Sum-rule bounds on the Van Vleck susceptibility of GeN⁻

GeN⁻ has a bond of 1.68 Å, with z pointing from Ge to N. Ĥ is the Coulomb Hamiltonian of 8 electrons (32 more are frozen) in 8 orbitals: 9σ² 10σ² 4π⁴ of Hartree–Fock (RHF) in aug-cc-pVDZ, and the 4 virtual combinations spanning their coupled response to a magnetic field along x. Its rounded integrals define a finite-basis problem, not the continuum one. Energies are in Eh, with totals counted from E(RHF) = −2129.731 Eh. The Fock levels are 9σ −0.319 (58% on Ge), 10σ −0.146 (52% on Ge), 4π −0.115 (62% on N), v₁ 0.277, v₂ 0.686, v₃ 0.803 and v₄ 0.978. Percentages are uncertified weights of orbitals on atoms and, below, of vectors in excitations i → a of the RHF determinant (only the largest are listed).

ψ is the lowest of 480 ¹A₁ states (in C₂v). An excited state n, at ω above it, has strength s = |⟨n|L_x|ψ⟩|², with the electrons' angular momentum taken about the centre of nuclear charge. Bound ξ_xx = ½Σs/ω in atomic units, from the sums m_k = Σsωᵏ, which are expectation values in ψ, and a sharp floor under ω. Bounds are rounded outwards. Widths are taken from the printed bounds; other table entries, intermediate steps and diagnostics use unrounded values.

L_x takes ψ into 444 excited ¹B₂ states, as 24% 4π → v₄, 22% 4π → v₂ and 22% 10σ → v₁. The lowest (83% 10σ → v₁) has ω ≥ Δ = 0.151. Both ψ and Δ come from an untimed diagonalization, and are then verified. The sums are m₀ = 9.54142, m₁ = 5.91715, m₂ = 4.58921 and m₃ = 3.86773. Putting every ω at Δ gives Unsöld's ξ_xx ≤ ½m₀/Δ = 4.7707/0.151 ≈ 31.6. The mean is a₁ = m₁/m₀ = 0.62015, so by convexity ξ_xx ≥ 4.7707/0.62015 ≈ 7.69. With the variance b₁² = m₂/m₀ − a₁² ≈ 0.09639, the worst case is a 2×2 matrix with elements a₁, b₁ and a* that has one level at Δ. That needs a* = 0.151 + 0.09639/(0.62015 − 0.151) ≈ 0.356, so ξ_xx ≤ 4.7707/(0.62015 − 0.09639/0.3564) ≈ 13.65. From m₃ the true element is a₂ ≈ 0.4908, and 4.7707/(0.62015 − 0.09639/0.4908) ≈ 11.2 is a lower bound again. In general the sums through m_2k fix k Lanczos steps, and ξ_xx = ½m₀/(a₁ − b₁²/(a₂ − b₂²/…)). As the derivatives of 1/ω alternate in sign, this is too low when cut off after a_k (Gauss), and too high when closed by the a* that puts a pole at Δ (Radau):
k | a_k | b_k | a* | ξ_xx ≥ | ≤ | width/middle
1 | 0.6202 | 0.3105 | 0.3564 | 7.69 | 13.65 | 56%
2 | 0.4908 | 0.3141 | 0.8854 | 11.2 | 13.1 | 16%
3 | 1.207 | 0.5481 | 1.085 | 12.40 | 12.91 | 4.0%
4 | 1.400 | 0.6275 | 1.400 | 12.75 | 12.89 | 1.1%
5 | 1.800 | 0.6114 | 1.087 | 12.850 | 12.880 | 0.23%
6 | 1.826 | 0.8706 | 1.177 | 12.865 | 12.877 | 0.093%
7 | 2.259 | 1.112 | 1.294 | 12.8697 | 12.8746 | 0.038%
8 | 2.111 | 1.075 | 1.566 | 12.8718 | 12.8741 | 0.018%

The 8 steps take 3 ms. At k = 2, Gauss puts the rounded strengths 3.798 at 0.238 and 5.744 at 0.873, and Radau 2.578 at 0.151, 5.813 at 0.730 and 1.151 at 1.115. The uncertified spectrum's main lines are 2.44 at 0.151 (83% 10σ → v₁), 1.32 at 0.543 (89% 4π → v₂) and 3.41 at 0.839 (64% 4π → v₄). Radau's pole at Δ gives 65% of its bound, and the real level 63% of ξ_xx. The upper side has 8.9% of the unrounded slack.

For comparison, coupled Hartree–Fock with all electrons and all of aug-cc-pVDZ gives ξ_xx = 16.5 (uncertified).